Is there a gap in a four-state chain with the moves 12 ↔ 21 ↔ 30, 13 ↔ 31 and 23 ↔ 32?

Each site of an infinite chain has the states |0⟩, |1⟩, |2⟩, |3⟩, and H = Σhᵢ, where hᵢ acts on 2 consecutive sites as P₁ + P₂ + P₃ + P₄, with orthogonal projectors on
P₁: 3|12⟩ − |21⟩ − |30⟩
P₂: |13⟩ − |31⟩
P₃: |23⟩ − |32⟩
P₄: the span of |01⟩, |02⟩
Bound Δ, the infimum of the positive spectrum over all finite defects and domain walls between zero-energy states.

All bounds are rounded outwards (lower ones down, upper ones up).

The moves conserve the counts N(1) − N(2) and N(1) + N(3). Up to period 3, the repeating patterns on which no term acts are 0, 1, 2 and 3.

On 3 sites, h₁+h₂ splits the strings on which it acts into connected classes. Those with the lowest nonzero levels are:
001 (and 9 more with this spectrum): 1
012 021 030: [[20,−3,−3], [−3,12,1], [−3,1,1]]/11, characteristic polynomial (x − 1)(11x² − 22x + 1), eigenvalues (11 − √110)/11, 1, (11 + √110)/11
013 031 (and 1 more with this spectrum): [[3,−1], [−1,1]]/2, characteristic polynomial 2x² − 4x + 1, eigenvalues (2 − √2)/2, (2 + √2)/2
112 121 130 211 301 310 (and 1 more with this spectrum): [[18,−6,−6,0,0,0], [−6,20,2,−6,−6,0], [−6,2,13,0,0,−11], [0,−6,0,2,2,0], [0,−6,0,2,24,0], [0,0,−11,0,0,11]]/22, characteristic polynomial x²(242x⁴ − 968x³ + 1401x² − 866x + 192), eigenvalues 0 (×2), 0.565, 0.852, 1.15, 1.43
113 131 311 (and 3 more with this spectrum): [[1,−1,0], [−1,2,−1], [0,−1,1]]/2, eigenvalues 0, 1/2, 3/2
123 132 213 231 303 312 321 330: [[29,−11,−6,0,−6,0,0,0], [−11,22,0,0,0,−11,0,0], [−6,0,13,−11,2,0,0,0], [0,0,−11,22,0,0,−11,0], [−6,0,2,0,2,0,0,0], [0,−11,0,0,0,29,−6,−6], [0,0,0,−11,0,−6,13,2], [0,0,0,0,0,−6,2,2]]/22, characteristic polynomial x²(2x − 1)(2x − 3)(22x² − 33x + 1)(22x² − 55x + 23), eigenvalues 0 (×2), (33 − √1001)/44, 1/2, (55 − √1001)/44, (33 + √1001)/44, …

Lower bounds. Let εₘ be the least nonzero level of m consecutive terms with open ends. Terms more than 1 apart commute, so their products are ≥ 0, and ‖h‖ ≤ 1. Squaring the block and adding its translates, as Knabe did, then gives Δ ≥ (mεₘ − 1)/(m − 1), which no length below makes positive. A semidefinite program also looks for a γ for which H² − γH splits into positive m-term pieces and positive distant products, so Δ ≥ γ.
m | largest matrix | εₘ ≥ | in the class of | unknowns in the program | γ | seconds
2 | 8 | 0.0309 | 123 | 5 | fails (≈ −0.81) | 0.04
3 | 20 | 0.0101 | 1122 | 76 | fails (≈ −0.13) | 0.2
4 | 75 | 0.00453 | 11122 | – | not run | 0.1
5 | 210 | 0.00244 | 111122 | – | not run | 0.5

Upper bounds. H maps a finite defect in such patterns only to other shapes and positions of it, and any positive level among these is at least Δ (z is the Bloch phase per step, tried at ±1). A search of dozens of defects for low levels gave these examples:
- …000 111… cannot move. On it H = 1.
- …000 3 000…, …000 12 000… and …000 21 000… form a closed class, which stays in place. On it 11H = [[1,−3,1], [−3,20,−3], [1,−3,12]]. Here the lowest level is (11 − √110)/11 ≤ 0.04654.
- …111 3 111… only hops, in steps of 1. On it 2H = 2 − z − z⁻¹. Its rank is 0 at z = 1 but 1 at z = −1. So a band rises continuously from zero, as about 0.50 times the squared change in wave number.

Hence Δ = 0, and no block of any length could give a positive bound.